Which operators carry a lower bound: 8 electrons in 6 orbitals of nitrosyl fluoride with its N–F bond stretched to 1.75 Å

Nitrosyl fluoride (FNO, SMILES O=NF), with its N–F bond stretched from 1.49 to 1.75 Å. Bond lengths in Å: O–N 1.14. We keep 8 electrons in 6 localized RHF/cc-pVDZ orbitals, and freeze the other 16. Filled in the mean field: 1 = σ(N–F), 2 = sp(N), 3 = π(O–N), 4 = p(F). Empty: 5 = π*(O–N), 6 = σ*(O–N–F).

Let a_p and b_p remove an up and a down electron from orbital p, and E_pq = a_p†a_q + b_p†b_q. Then H = Σ h_pq E_pq + ½ Σ (pq|rs) (E_pq E_rs − δ_qr E_ps) is defined by these rounded integrals, with h_pq = h_qp and (pq|rs) = (qp|rs) = (rs|pq). Any others are set to zero. That can drop small repulsion integrals. With that and the rounding, this H is only a model of the active space. Energies are in millihartree.
h11 = −4116, h22 = −3950, h33 = −3377, h44 = −3810, h55 = −3259, h66 = −3617, h12 = −174, h16 = 97, h26 = −172, h34 = −48, h35 = 407, h45 = −52
(11|11) = 720, (11|22) = 406, (11|33) = 319, (11|44) = 680, (11|55) = 361, (11|66) = 525, (22|22) = 815, (22|33) = 462, (22|44) = 288, (22|55) = 577, (22|66) = 570, (33|33) = 620, (33|44) = 243, (33|55) = 585, (33|66) = 468, (44|44) = 871, (44|55) = 272, (44|66) = 435, (55|55) = 620, (55|66) = 521, (66|66) = 591
(12|12) = 25, (14|14) = 40, (15|15) = 7, (16|16) = 172, (23|23) = 33, (25|25) = 80, (26|26) = 74, (35|35) = 183, (36|36) = 13, (45|45) = 12, (46|46) = 13, (56|56) = 22
(11|12) = 25, (11|16) = −140, (11|26) = 59, (11|35) = −63, (11|45) = 37, (22|16) = 144, (22|26) = −11, (22|34) = 15, (22|35) = −164, (22|45) = −27, (33|16) = 101, (33|26) = −9, (33|34) = −7, (33|35) = 61, (33|45) = −33, (44|12) = 8, (44|16) = −210, (44|26) = 48, (44|35) = −35, (44|45) = 73, (55|12) = 7, (55|16) = 118, (55|35) = −26, (55|45) = −33, (66|12) = 15, (66|16) = 50, (66|26) = 24, (66|34) = 5, (66|35) = −72
(12|16) = 9, (12|26) = 40, (13|36) = 6, (13|56) = −7, (14|25) = −7, (14|46) = −21, (14|56) = −6, (15|25) = 5, (15|36) = −6, (15|56) = 11, (16|26) = −9, (16|34) = 5, (16|35) = −30, (16|45) = −37, (23|24) = 5, (23|25) = −50, (24|25) = −8, (25|56) = 8, (26|35) = −8, (34|35) = −17, (36|56) = −9

E₀ is the lowest energy of this finite-basis H for 8 electrons with total spin 0. ⟨H⟩ is linear in the moments γ_pq = ⟨E_pq⟩ and Γ(pq|rs) = ⟨E_pq E_rs⟩ − δ_qr γ_ps, the spin-free one- and two-electron reduced density matrices (RDMs). As H is real, we can take the state to be real, with γ_pq = γ_qp and Γ(pq|rs) = Γ(rs|pq) = Γ(qp|sr). Minimizing ⟨H⟩ over all values of the moments that meet a chosen set of necessary conditions is a semidefinite program, and gives a lower bound (the variational 2-RDM method, or bootstrap).

Our operators are the excitations E_pq, the triplet excitations M_pq = √6 b_p†a_q, the singlet pairs S_pq = b_q a_p + b_p a_q, the triplet pairs T_pq = √6 a_q a_p, the hole pairs S† and T†, and c_p = √2 a_p and c†. The square roots only clear fractions. Averaging a state over all directions of its spin leaves γ and Γ unchanged, so we always do so, for trial states too. Then γ and Γ determine the averages of our operators' products. Normal ordering gives
⟨M_pq†M_rs⟩ = 3δ_pr γ_qs − Γ(qp|rs) − 2Γ(qs|rp)
⟨S_pq†S_rs⟩ = Γ(pr|qs) + Γ(ps|qr)
⟨T_pq†T_rs⟩ = Γ(pr|qs) − Γ(ps|qr)
For holes, add 2δ_pq w_rs + 2δ_rs w_pq − δ_ps w_rq − δ_rq w_ps to each Γ(pq|rs), where w = δ − γ.

The N-representability conditions that we impose are:
- Sum rules, two for the number of electrons and one for the total spin: R = Σ γ_pp − 8, R_pq = Σ_r Γ(pq|rr) − 7γ_pq and V_pq = Σ_r Γ(pr|rq) + 2γ_pq are zero.
- Box bounds: 0 ≤ γ_pp ≤ 2, 0 ≤ Γ(pp|qq) ≤ 4, and any other γ is within ±1 and Γ within ±2.
- ⟨A†A⟩ ≥ 0 for each single operator A above.
- The square O†O has ⟨O†O⟩ ≥ 0 for every real combination O of the operators in a chosen basis, so that their moment matrix ⟨A†B⟩ is positive semidefinite. It has a block for each type of operator, and the constant 1 counts as type E. Complete blocks give the P (S, T), Q (S†, T†) and G (E, M) conditions.

This H is small enough to diagonalize, so we do that first. To make a trial state, we take the main kets of the exact lowest state, and optimize and round their amplitudes. This trial state, which we don't normalize, gives an upper bound. In its kets, pq creates the singlet pair a_p†b_q† + a_q†b_p†, and pp creates a_p†b_p†.
ψ = 200|11 22 33 44⟩ − 40|11 22 44 55⟩ − 35|22 33 44 66⟩ − 12|11 33 44 55⟩ − 11|11 33 44 66⟩ + 10|16 22 33 44⟩ − 9|12 33 44 66⟩ + 8|16 22 33 45⟩ − 7|11 22 33 45⟩ + 7|22 44 55 66⟩ − 4|22 33 45 66⟩ − 3|11 22 34 55⟩ + 3|11 44 55 66⟩ − 3|13 22 44 56⟩ − 2|11 22 33 55⟩ − 2|11 22 35 44⟩ + 2|12 44 55 66⟩ + 2|33 44 55 66⟩ − |11 26 33 45⟩ + |11 26 35 44⟩ − |12 33 45 66⟩ + |16 22 33 55⟩ + |16 22 34 55⟩ + |16 22 35 44⟩ − |16 22 44 55⟩ − |16 33 44 55⟩
Its energy is U ≈ −18168.310, and its correlation energy, counted from its first ket, is 84. The orbitals hold 1.92, 1.98, 1.92, 1.99, 0.09 and 0.09 electrons, each rounded separately. By the gap we mean U minus the lower bound, and by a gain or loss a rise or fall of the lower bound. We also use E₀ to judge our progress and decide when to stop.

We start with all 157 operators in the basis. The bound is then −18172.05, and the gap is 3.74. Adding the T1 and T2 conditions as well, ⟨O†O + OO†⟩ ≥ 0 for every cubic O, would leave 0.553. The question is which of our operators the bound needs, if we let the gap grow to a limit of about 36.4. Choices are made before rounding, and ties or very near ties are broken arbitrarily. Gains, losses and computed bounds follow from the rounded gaps, so a very small gain or loss shows as zero. Moments, matrix entries, weights and other diagnostics are each rounded from unrounded values, so they can disagree in the last digits, or show as zero when small. Numbers are computed in floating point unless they are called proved. Proved bounds are rounded outwards, and the windows between them come from the printed numbers, as do percentages. By the minimizer we mean the optimal moments, taken near their analytic centre if they aren't unique.

Leaving aside the smallest blocks:
block | operators | gap without it | gap with no other block
E | 37 | 60.5 | 106.0
M | 36 | 6.44 | 1870
S | 21 | 4.49 | 4674
S† | 21 | 33.4 | 3460
T | 15 | 3.74 | 9473
T† | 15 | 8.31 | 9104

The dual solution is a certificate: it writes ⟨H⟩ as the bound plus nonnegative terms, such as weighted squares. A term's slack is its value in ψ, so the slacks add up to the gap and show where the bound, or ψ, falls short. In a tight certificate, an operator's square can therefore have a large weight only if the operator nearly annihilates ψ. A certificate's split into squares isn't unique, so squares that we quote in different places can come from different splits.

These are some of the certificate's main squares:
weight | operator | slack
218 | E16 + 0.79 E22 + 0.73 E55 − 3.72 + … | 0.44
197 | S22† + 0.13 S33† + 0.12 S16† + 0.09 S55† + … | 0.42
143 | E35 + 0.21 E45 + 0.2 E53 − 0.11 E26 + … | 0.44
131 | S35† + 0.56 S33† − 0.23 S45† − 0.13 S34† + … | 0.03
120 | S11† − 0.61 S16† + 0.18 S26† + 0.15 S66† + … | 0.06
111 | M22 + 0.21 M12 − 0.17 M16 + 0.14 M35 + … | 0.20
52 | M35 − 0.28 M55 − 0.2 M53 − 0.18 M44 + … | 0.32
To see why S22† and S55† go together, note that S22†|11 33 44 55⟩ = S55†|11 22 33 44⟩. These kets have amplitudes −12 and 200 in ψ, so they cancel in S22† + 0.06 S55†. Its square averages to 0.012 in ψ, against 0.025 for S22† alone.
Note that E35|11 22 44 55⟩ = E53|11 22 33 44⟩. These kets have amplitudes −40 and 200 in ψ, so they cancel in E35 + 0.2 E53. Its square averages to 0.0027 in ψ, against 0.078 for E35 alone.
Since S35† puts an electron into the nearly full π(O–N), it nearly annihilates ψ, and its square averages to only 0.0017 there.

Losses from leaving out sum rules instead: the R_pp → 0.00; the other R_pq → 0.00; the spin rules → 0.43; all but R → 3.48.

We first remove the whole of blocks T, c and c†, which leaves a gap of 3.74. We then try removing each operator in turn, and drop E14, E24, E44, M11, M14, M24, M31, M33, M34, M36, M41, M42, M46, M51, M64, S13, S14, S15, S23, S24, S25, S36, S45, S46, S56, T13†, T26† and T34†, which add little. That leaves a gap of 3.92. From here we remove one operator at a time. Removing an operator is like adding an infinite ε to its diagonal entry in the moment matrix. As ε grows, the bound falls at the rate Z, the operator's diagonal entry in the certificate's Gram matrix. But Z shrinks as other operators take over, at first over the range r = −Z/(dZ/dε). So Zr is a rough guide to the loss. It is usually too low, and far too low if the others can't take over fully. One extra solve gives Z and r for every operator, from the interior-point solver's Hessian on the central path at a barrier weight of gap/200. The first time, we try every removal by solving again. After that we try the four with the least Zr, five at random, and those that lost least when last tried. We take the one that loses least, and the tables show it with a random sample of the others that we tried.

Next we remove these, with the gap after each: S26 → 3.93; S44 → 3.94; S16 → 3.95; E42 → 3.97; E51 → 3.99; E63 → 4.02; E64 → 4.04; S25† → 4.06; E23 → 4.07; E32 → 4.08; E52 → 4.11; S34 → 4.15; E13 → 4.19; E65 → 4.22; E46 → 4.23; T25† → 4.29; M62 → 4.36; E41 → 4.43; M54 → 4.54; M63 → 4.64; M15 → 4.74; M21 → 4.79; M43 → 4.88; E34 → 4.99.

With 78 operators left, the gap is 4.99. We try 10 removals, and show 7.
operator | Z | r | Zr | loss
E16 | 198 | 0.24 | 48 | 48.8
M13 | 2.4 | 0.24 | 0.58 | 0.96
M44 | 2.9 | 0.030 | 0.087 | 0.13
M52 | 0.038 | 2.3 | 0.087 | 0.15
M65 | 0.47 | 0.24 | 0.11 | 0.18
S36† | 1.8 | 0.049 | 0.088 | 0.92
S45† | 10 | 0.085 | 0.85 | 84.9
We remove M44, which flips the spin in p(F).
The new minimizer has Γ(24|42) = −1.958 (−1.974 in ψ; coefficient 0 in ⟨H⟩). For A = M22, B = M44, C = M12 and D = M55,
⟨A†A⟩ = 3γ22 − 3Γ(22|22) = 0.0112
⟨A†B⟩ = −Γ(22|44) − 2Γ(24|42) = −0.0117, ⟨B†B⟩ = 3γ44 − 3Γ(44|44) = 0.046
⟨A†C⟩ = −3Γ(12|22) = −0.0472, ⟨B†C⟩ = −Γ(12|44) − 2Γ(14|42) = 0.003, ⟨C†C⟩ = 3γ22 − 2Γ(11|22) − Γ(12|21) = 0.219
⟨A†D⟩ = −Γ(22|55) − 2Γ(25|52) = 0.0034, ⟨B†D⟩ = −Γ(44|55) − 2Γ(45|54) = −0.035, ⟨C†D⟩ = −Γ(12|55) − 2Γ(15|52) = −0.008, ⟨D†D⟩ = 3γ55 − 3Γ(55|55) = 0.058
So O = A + 0.4B + 0.2C + 0.2D has ⟨O†O⟩ = −0.0030, against 0.0035 in ψ.

With 77 operators left, the gap is 5.12. We try 11 removals, and show 7.
operator | Z | r | Zr | loss
E31 | 1.9 | 0.052 | 0.10 | 0.13
M26 | 1.8 | 0.054 | 0.10 | 0.50
M52 | 0.036 | 2.3 | 0.083 | 0.13
M61 | 0.28 | 1.1 | 0.31 | 1.21
M65 | 0.53 | 0.24 | 0.13 | 0.19
M66 | 3.9 | 0.029 | 0.11 | 0.11
S14† | 273 | 0.084 | 23 | 9.46
We remove M66, which flips the spin in σ*(O–N–F).
The new minimizer has Γ(55|66) = 0.06 (0.02 in ψ) and Γ(11|66) = 0.047 (0.032 in ψ). For A = M66, B = M16, C = M55 and D = M61,
⟨A†A⟩ = 3γ66 − 3Γ(66|66) = 0.053
⟨A†B⟩ = −3Γ(16|66) = 0.069, ⟨B†B⟩ = 3γ66 − 2Γ(11|66) − Γ(16|61) = 0.201
⟨A†C⟩ = −Γ(55|66) − 2Γ(56|65) = −0.043, ⟨B†C⟩ = −2Γ(15|56) − Γ(16|55) = 0.021, ⟨C†C⟩ = 3γ55 − 3Γ(55|55) = 0.062
⟨A†D⟩ = 3γ16 − 3Γ(16|66) = 0.26, ⟨B†D⟩ = −3Γ(16|16) = 1.00, ⟨C†D⟩ = −2Γ(15|56) − Γ(16|55) = 0.02, ⟨D†D⟩ = 3γ11 − 2Γ(11|66) − Γ(16|61) = 5.67
So O = A − 0.9B + 0.8C + 0.1D has ⟨O†O⟩ = −0.036, against 0.032 in ψ.

Next we remove these, with the gap after each: E31 → 5.30; M52 → 5.43; M65 → 5.65; S12 → 5.99.

With 72 operators left, the gap is 5.99. We try 12 removals, and show 6.
operator | Z | r | Zr | loss
S22 | 0.13 | 1.8 | 0.23 | 0.32
S33 | 0.40 | 0.46 | 0.18 | 0.41
S35 | 3.7 | 0.035 | 0.13 | 0.94
S34† | 12 | 0.016 | 0.19 | 22.15
T23† | 2.2 | 0.054 | 0.12 | 0.36
T56† | 0.23 | 4.9 | 1.1 | 1.71
We remove S22, which takes a singlet pair from sp(N).
The new minimizer has Γ(36|56) = 0.011 (0.000 in ψ; coefficient −18 in ⟨H⟩, counting every term with this moment) and Γ(26|26) = −0.14 (−0.11 in ψ; coefficient 74 in ⟨H⟩). For A = S66, B = S35, C = S11 and D = S22,
⟨A†A⟩ = 2Γ(66|66) = 0.1400
⟨A†B⟩ = 2Γ(36|56) = 0.0227, ⟨B†B⟩ = Γ(33|55) + Γ(35|53) = 0.028
⟨A†C⟩ = 2Γ(16|16) = −0.668, ⟨B†C⟩ = 2Γ(13|15) = −0.006, ⟨C†C⟩ = 2Γ(11|11) = 3.80
⟨A†D⟩ = 2Γ(26|26) = −0.284, ⟨B†D⟩ = 2Γ(23|25) = 0.00, ⟨C†D⟩ = 2Γ(12|12) = 0.05, ⟨D†D⟩ = 2Γ(22|22) = 3.94
So O = A − 0.6B + 0.17C + 0.07D has ⟨O†O⟩ = −0.013, against 0.031 in ψ.

Next we remove T23†, which leaves a gap of 6.67.

With 70 operators left, the gap is 6.67. We try 11 removals, and show 6.
operator | Z | r | Zr | loss
M16 | 5.8 | 0.032 | 0.19 | 0.38
M25 | 2.8 | 0.072 | 0.20 | 0.44
M56 | 0.93 | 0.25 | 0.23 | 0.46
S33 | 0.18 | 0.80 | 0.14 | 0.39
T36† | 0.74 | 0.24 | 0.18 | 1.14
T45† | 11 | 0.013 | 0.14 | 52.2
We remove M16, which moves an electron from σ*(O–N–F) to σ(N–F) and flips its spin.
The new minimizer has Γ(13|56) = 0.07 (0.02 in ψ; coefficient −14 in ⟨H⟩) and Γ(11|66) = 0.057 (0.032 in ψ). For A = M16, B = M45, C = M35 and D = M61,
⟨A†A⟩ = 3γ66 − 2Γ(11|66) − Γ(16|61) = 0.188
⟨A†B⟩ = −2Γ(14|56) − Γ(16|54) = −0.017, ⟨B†B⟩ = 3γ55 − 2Γ(44|55) − Γ(45|54) = 0.008
⟨A†C⟩ = −2Γ(13|56) − Γ(16|53) = −0.114, ⟨B†C⟩ = −2Γ(34|55) − Γ(35|54) = −0.032, ⟨C†C⟩ = 3γ55 − 2Γ(33|55) − Γ(35|53) = 0.24
⟨A†D⟩ = −3Γ(16|16) = 1.01, ⟨B†D⟩ = −2Γ(15|46) − Γ(16|45) = 0.03, ⟨C†D⟩ = −2Γ(15|36) − Γ(16|35) = −0.22, ⟨D†D⟩ = 3γ11 − 2Γ(11|66) − Γ(16|61) = 5.64
So O = A + 0.8B + 0.4C − 0.2D has ⟨O†O⟩ = −0.060, against 0.043 in ψ.

With 69 operators left, the gap is 7.05. We try 11 removals, and show 7.
operator | Z | r | Zr | loss
E56 | 3.6 | 0.14 | 0.50 | 1.53
M25 | 2.7 | 0.076 | 0.21 | 0.45
S33 | 0.19 | 0.66 | 0.13 | 0.35
S55 | 3.8 | 0.039 | 0.15 | 20.29
S66 | 6.6 | 0.12 | 0.79 | 21.08
S66† | 4.8 | 5.3 | 25 | 58.8
T35† | 44 | 0.0025 | 0.11 | 0.44
We remove S33, which takes a singlet pair from π(O–N).
The new minimizer has Γ(56|56) = −0.029 (0.01 in ψ; coefficient 22 in ⟨H⟩), Γ(36|36) = −0.06 (0.00 in ψ; coefficient 13 in ⟨H⟩), Γ(11|11) = 1.90, Γ(13|13) = 0.02, Γ(15|15) = −0.01, Γ(16|16) = −0.34, Γ(33|33) = 1.91, Γ(35|35) = −0.39, Γ(55|55) = 0.087 and Γ(66|66) = 0.074. For O = S55 + S66 + 0.2 S11 + 0.2 S33,
⟨O†O⟩ = 2Γ(55|55) + 2Γ(66|66) + 0.08Γ(11|11) + 0.08Γ(33|33) + 4Γ(56|56) + 0.8Γ(15|15) + 0.8Γ(35|35) + 0.8Γ(16|16) + 0.8Γ(36|36) + 0.16Γ(13|13) = 0.627 (diagonal) − 0.753 (cross terms) = −0.126, against 0.076 in ψ.

With 68 operators left, the gap is 7.40. We try 11 removals, and show 7.
operator | Z | r | Zr | loss
1 | 2729 | 0.00046 | 1.3 | 6.49
M25 | 2.9 | 0.073 | 0.21 | 0.45
M26 | 2.3 | 0.078 | 0.18 | 0.76
S13† | 35 | 0.11 | 3.9 | 1.99
S24† | 7.7 | 0.023 | 0.18 | 0.49
T35† | 43 | 0.0028 | 0.12 | 0.44
T56† | 0.26 | 5.3 | 1.4 | 2.34
We remove T35†, which puts a triplet pair into π(O–N) and π*(O–N).
The new minimizer has γ66 = 0.102 (0.085 in ψ) and Γ(13|65) = 0.025 (0.000 in ψ; coefficient −14 in ⟨H⟩). For A = T16† and B = T35†,
⟨A†A⟩ = 6 − 3γ11 − 3γ66 + Γ(11|66) − Γ(16|61) = 0.00
⟨A†B⟩ = Γ(13|65) − Γ(15|63) = 0.040, ⟨B†B⟩ = 6 − 3γ33 − 3γ55 + Γ(33|55) − Γ(35|53) = 0
So O = A − B has ⟨O†O⟩ = −0.080, against 0.0025 in ψ.

Next we remove M25, which leaves a gap of 8.09.

With 66 operators left, the gap is 8.09. We try 11 removals, and show 6.
operator | Z | r | Zr | loss
E62 | 0.95 | 1.9 | 1.8 | 3.47
M22 | 80 | 0.10 | 8.0 | 25.6
M26 | 2.8 | 0.074 | 0.21 | 0.56
M56 | 0.90 | 0.17 | 0.15 | 0.19
S35 | 2.4 | 0.10 | 0.24 | 1.12
T45† | 8.4 | 0.011 | 0.092 | 51.9
We remove M56, which moves an electron from σ*(O–N–F) to π*(O–N) and flips its spin.
The new minimizer has γ33 = 1.913 (1.922 in ψ) and Γ(23|23) = 0.034 (0.023 in ψ; coefficient 33 in ⟨H⟩). For A = M23, B = M32, C = M13 and D = M56,
⟨A†A⟩ = 3γ33 − 2Γ(22|33) − Γ(23|32) = 0.0618
⟨A†B⟩ = −3Γ(23|23) = −0.1026, ⟨B†B⟩ = 3γ22 − 2Γ(22|33) − Γ(23|32) = 0.240
⟨A†C⟩ = −2Γ(12|33) − Γ(13|32) = −0.084, ⟨B†C⟩ = −3Γ(13|23) = 0.057, ⟨C†C⟩ = 3γ33 − 2Γ(11|33) − Γ(13|31) = 0.214
⟨A†D⟩ = −Γ(23|65) − 2Γ(25|63) = 0.018, ⟨B†D⟩ = −Γ(23|56) − 2Γ(26|53) = 0.050, ⟨C†D⟩ = −Γ(13|65) − 2Γ(15|63) = −0.003, ⟨D†D⟩ = 3γ66 − 2Γ(55|66) − Γ(56|65) = 0.16
So O = A + 0.4B + 0.3C − 0.2D has ⟨O†O⟩ = −0.0078, against 0.024 in ψ.

Next we remove these, with the gap after each: S26† → 8.60; E12 → 9.22.

With 63 operators left, the gap is 9.22. We try 12 removals, and show 6.
operator | Z | r | Zr | loss
M26 | 2.4 | 0.21 | 0.50 | 1.18
S11 | 0.26 | 1.5 | 0.39 | 0.77
S12† | 34 | 0.062 | 2.1 | 53.3
S36† | 11 | 0.12 | 1.3 | 5.17
S56† | 0.60 | 1.9 | 1.1 | 2.40
T24† | 17 | 0.030 | 0.51 | 1.52
We remove S11, which takes a singlet pair from σ(N–F).
The new minimizer has Γ(56|56) = −0.069 (0.01 in ψ; coefficient 22 in ⟨H⟩), Γ(11|11) = 1.90, Γ(15|15) = −0.02, Γ(16|16) = −0.35, Γ(55|55) = 0.09 and Γ(66|66) = 0.067. For O = S66 + 0.6 S55 + 0.2 S11,
⟨O†O⟩ = 2Γ(66|66) + 0.72Γ(55|55) + 0.08Γ(11|11) + 2.4Γ(56|56) + 0.8Γ(16|16) + 0.48Γ(15|15) = 0.134 + 0.065 + 0.152 − 0.166 − 0.280 − 0.010 = −0.105, against 0.11 in ψ.

With 62 operators left, the gap is 9.99. We try 10 removals, and show 7.
operator | Z | r | Zr | loss
E43 | 8.7 | 0.034 | 0.30 | 60.0
M13 | 4.7 | 0.29 | 1.4 | 1.11
M35 | 41 | 0.072 | 3.0 | 16.00
S35 | 3.1 | 0.10 | 0.31 | 0.98
S24† | 12 | 0.026 | 0.31 | 0.95
S45† | 8.2 | 0.080 | 0.66 | 85.6
T36† | 1.1 | 0.28 | 0.31 | 1.49
We remove S24†, which puts a singlet pair into sp(N) and p(F). That makes the constant matter more: its loss rises from 9.11 to 19.9.
The new minimizer has Γ(23|42) = −0.09 (0.00 in ψ; coefficient 10 in ⟨H⟩) and Γ(22|44) = 3.89 (3.95 in ψ). For A = S23† and B = S24†,
⟨A†A⟩ = 2 − γ22 − γ33 + Γ(22|33) + Γ(23|32) = 0.00
⟨A†B⟩ = −γ34 + Γ(22|34) + Γ(23|42) = −0.09, ⟨B†B⟩ = 2 − γ22 − γ44 + Γ(22|44) + Γ(24|42) = 0
So O = A + B has ⟨O†O⟩ = −0.18, against 0.001 in ψ.

Next we remove these, with the gap after each: S35 → 11.77; M61 → 12.72; M55 → 13.57.

With 58 operators left, the gap is 13.57. We try 13 removals, and show 6.
operator | Z | r | Zr | loss
M13 | 5.6 | 0.31 | 1.7 | 1.28
M22 | 69 | 0.17 | 12 | 32.9
M26 | 2.4 | 0.22 | 0.53 | 1.10
M32 | 5.2 | 0.22 | 1.1 | 1.26
T14† | 191 | 0.18 | 34 | 8.92
T24† | 14 | 0.027 | 0.38 | 34.3
We remove M26, which moves an electron from σ*(O–N–F) to sp(N) and flips its spin. That makes E22 matter more: its loss rises from 410 to 633.

With 57 operators left, the gap is 14.67. We try 12 removals, and show 8.
operator | Z | r | Zr | loss
E43 | 20 | 0.073 | 1.5 | 60.5
M13 | 6.6 | 0.36 | 2.4 | 1.70
M23 | 34 | 0.15 | 5.1 | 2.04
M32 | 5.7 | 0.24 | 1.4 | 1.51
T16† | 31 | 0.011 | 0.34 | 25.6
T36† | 1.9 | 0.29 | 0.55 | 1.91
T45† | 11 | 0.014 | 0.15 | 51.9
T56† | 0.27 | 5.9 | 1.6 | 2.55
We remove M32, which moves an electron from sp(N) to π(O–N) and flips its spin.

Next we remove these, with the gap after each: M13 → 16.71; M23 → 16.71.

With 54 operators left, the gap is 16.71. We try 13 removals, and show 7.
operator | Z | r | Zr | loss
E26 | 60 | 0.17 | 10 | 82.8
M22 | 85 | 0.28 | 24 | 40.4
S13† | 49 | 0.19 | 9.3 | 45.3
S34† | 7.3 | 0.056 | 0.41 | 21.0
T12† | 17 | 0.021 | 0.36 | 30.1
T36† | 2.3 | 0.27 | 0.62 | 1.96
T45† | 11 | 0.016 | 0.18 | 52.0
We remove T36†, which puts a triplet pair into π(O–N) and σ*(O–N–F).

With 53 operators left, the gap is 18.67. We try 16 removals, and show 6.
operator | Z | r | Zr | loss
E54 | 1.3 | 1.5 | 2.0 | 3.89
E62 | 1.2 | 1.8 | 2.2 | 3.92
M22 | 84 | 0.29 | 24 | 44.2
S56† | 1.0 | 8.0 | 8.0 | 26.2
T45† | 9.2 | 0.021 | 0.19 | 51.9
T56† | 0.30 | 5.4 | 1.6 | 2.54
We remove T56†, which puts a triplet pair into π*(O–N) and σ*(O–N–F). That makes E54 matter more: its loss rises from 3.89 to 19.2.

Next we remove these, with the gap after each: T15† → 24.17; E62 → 28.16.

With 50 operators left, the gap is 28.16. We try 13 removals, and show 6.
operator | Z | r | Zr | loss
E11 | 49 | 0.071 | 3.5 | 8.7
E22 | 226 | 0.11 | 25 | 663
E54 | 4.2 | 3.3 | 14 | 31.5
M53 | 1.6 | 2.2 | 3.5 | 3.9
S46† | 47 | 0.21 | 10 | 61.0
T14† | 137 | 0.15 | 21 | 4.7
We remove M53, which moves an electron from π(O–N) to π*(O–N) and flips its spin.

Next we remove E36, which leaves a gap of 36.0.

Every removal that we try now would take the gap past our limit, so we stop. A check of all the removals shows that the cheapest, of E15, would raise it to 40.0. We end with these 48 operators, for which the bound is −18204.3 and the gap is 36.0:
Block E: 1, E11, E15, E16, E21, E22, E25, E26, E33, E35, E43, E45, E53, E54, E55, E56, E61, E66
Block M: M12, M22, M35, M45
Block S: S55, S66
Block S†: all but S24†, S25† and S26†
Block T†: T12†, T14†, T16†, T24†, T45†, T46†

Losses don't add. Two operators that can stand in for each other lose more together than the sum, and two that need each other lose less. We try a random 40 of the 666 pairs that share an orbital or a block. These are the three that lose most relative to the sum, the two that lose least, and three more at random:
A | B | without A | without B | without both
E15 | E66 | 4.0 | 122.5 | 169.7
E43 | E53 | 81.0 | 61.1 | 141.2
E45 | M45 | 88.8 | 35.2 | 120.1
E45 | T14† | 88.8 | 4.9 | 92.3
E56 | S66 | 34.3 | 14.1 | 45.5
E61 | S14† | 54.9 | 40.7 | 218.1
S15† | S56† | 59.2 | 24.3 | 113.4
T12† | T14† | 29.6 | 4.9 | 34.3

The sum-of-squares certificate for the conditions that we chose, rounded to rational numbers and verified in exact arithmetic, proves E₀ ≥ −18204.4. These are some of its main squares:
weight | operator | slack
217 | E22 + 0.75 E16 + 0.66 E55 − 3.9 + … | 5.1
159 | S22† + 0.17 S12† − 0.16 S35† + 0.13 S16† + … | 3.8
153 | E35 + 0.46 E33 + 0.42 E55 − 0.92 + … | 1.9
109 | S11† − 0.64 S16† + 0.18 S66† − 0.11 S12† + … | 0.4
94 | S33† + 0.46 S35† − 0.23 S34† + 0.23 S55† + … | 0.6
80 | E16 + 0.63 E26 + 0.22 E55 − 0.44 + … | 1.7
Since S22† puts an electron into the nearly full sp(N), it nearly annihilates ψ, and its square averages to only 0.025 there.

With the trial state, we have proved −18204.4 ≤ E₀ ≤ −18168.3, a window of 36.1, or 43% of ψ's correlation energy. Our earlier diagonalization gave E₀ ≈ −18168.8, so the lower bound is off by 35.6 and the upper by 0.5.